Random isotopes in a harmonic triangular lattice: the zero-point energy

Atoms of mass 1 on the infinite triangular lattice have one displacement x each. A site has 6 neighbours. A bond costs ½K(x_i − x_j)², with K = 1. Independently, with probability 1/3, each atom has its mass multiplied by 4.
Bound the quantum ground-state energy per atom, e, with ħ = 1.

Bounds and ranges, including those in percent, are rounded outwards (lower ends down, upper ends up). Gaps and other percentages come from the printed bounds.

Let ξ = 1 or 1/4 be the factor on an atom's inverse mass, so that ξ_k = ⟨ξᵏ⟩ = 3/4, 11/16, 43/64, 171/256, 683/1024. With D the force-constant matrix in mass-weighted coordinates, e = ½ tr √D per atom. This is 1.18522 to 1.18525 if every ξ = 1, and 0.59261 to 0.59263 if every ξ = 1/4. It is jointly concave in the ξ's and, as a trace norm, jointly convex in their square roots. By Jensen's inequality, the uniform crystal with ξ = 3/4 gives e ≤ 1.0265, and that with ξ = 25/36 = ⟨√ξ⟩² gives e ≥ 0.9876. The latter is also the energy of two pure domains, up to rounding.

At most μ₀ = 1 mode per atom can have ω > 0. The moments μ_k = tr Dᵏ per atom are sums over closed walks on the atoms. Staying has the weight 6/m, and stepping along a bond −K/m. Using one atom j times brings a factor ξ_j:
μ₁ = 6ξ₁ = 9/2
μ₂ = 36ξ₂ + 6ξ₁² = 225/8
μ₃ = 216ξ₃ + 108ξ₁ξ₂ − 12ξ₁³ = 783/4
μ₄ = 1296ξ₄ + 864ξ₁ξ₃ + 438ξ₂² − 228ξ₁²ξ₂ + 24ξ₁⁴ = 182721/128
μ₅ = 7776ξ₅ + 6480ξ₁ξ₄ + 6660ξ₂ξ₃ − 1260ξ₁²ξ₃ − 1320ξ₁ξ₂² + 480ξ₁³ξ₂ − 60ξ₁⁵ = 2736657/256

Now 2e sums ω over the modes, and μ_k sums ω²ᵏ. By Hölder's inequality, e ≤ ½√(μ₀μ₁) ≤ 1.0607 and e ≥ ½√(μ₁³/μ₂) ≥ 0.8999. Polynomials that are nonnegative for ω ≥ 0 and have no odd power beyond ω, summed over the modes, do better:
(ω − 1.5)²(ω − 2.5)²(ω² + 8ω + 19.75) = ω⁶ − 20.75ω⁴ + 238.1875ω² − 480ω + 277.734375 ≥ 0, so 960e ≤ 277.734375μ₀ + 238.1875μ₁ − 20.75μ₂ + μ₃, or e ≤ 1.0019.
ω(ω − 2)²(ω − 2.5)²(404ω³ + 3636ω² + 11821ω + 14580) = 404ω⁸ − 8682ω⁶ + 72845.25ω⁴ − 360575ω² + 364500ω ≥ 0, so 729000e ≥ 360575μ₁ − 72845.25μ₂ + 8682μ₃ − 404μ₄, or e ≥ 0.9555.

Such polynomials with n double roots need the moments up to μ_2n, and the best roots are Gauss nodes. The moments are exact, from an expansion in the fluctuations of ξ with the listed number of terms.
n | μ_2n/μ_(2n−1) | terms | e ≥ | e ≤ | gap/upper bound | seconds from n − 1 to n
2 | 7.29 | 188 | 0.963 | 1.000 | 3.7% | 0.005
3 | 7.62 | 1410 | 0.9807 | 0.9930 | 1.2% | 0.009
4 | 7.81 | 9390 | 0.9851 | 0.9913 | 0.63% | 0.04
5 | 7.93 | 59380 | 0.9870 | 0.9905 | 0.35% | 0.3
6 | 8.02 | 365500 | 0.98807 | 0.99013 | 0.21% | 1
7 | 8.09 | 2212930 | 0.98858 | 0.98996 | 0.14% | 10
In all, 0.98858 ≤ e ≤ 0.98996.

The random mixture lies 0.08% to 0.24% above two pure domains, so zero-point motion strictly favours demixing. At other probabilities, with n = 6 or the domains for the lower bound:
probability | μ₁ | μ₂ | e ≥ | e ≤ | excess over domains
0.1 | 5.55 | 37.75875 | 1.12595 (domains) | 1.12716 | at most 0.11%
0.25 | 4.875 | 31.523 | 1.03731 | 1.03919 | 0.02% to 0.21%
0.5 | 3.75 | 21.46875 | 0.88925 | 0.89162 | 0.03% to 0.31%
0.75 | 2.625 | 11.836 | 0.74076 (domains) | 0.74289 | at most 0.29%
0.9 | 1.95 | 6.25875 | 0.65187 (domains) | 0.65313 | at most 0.20%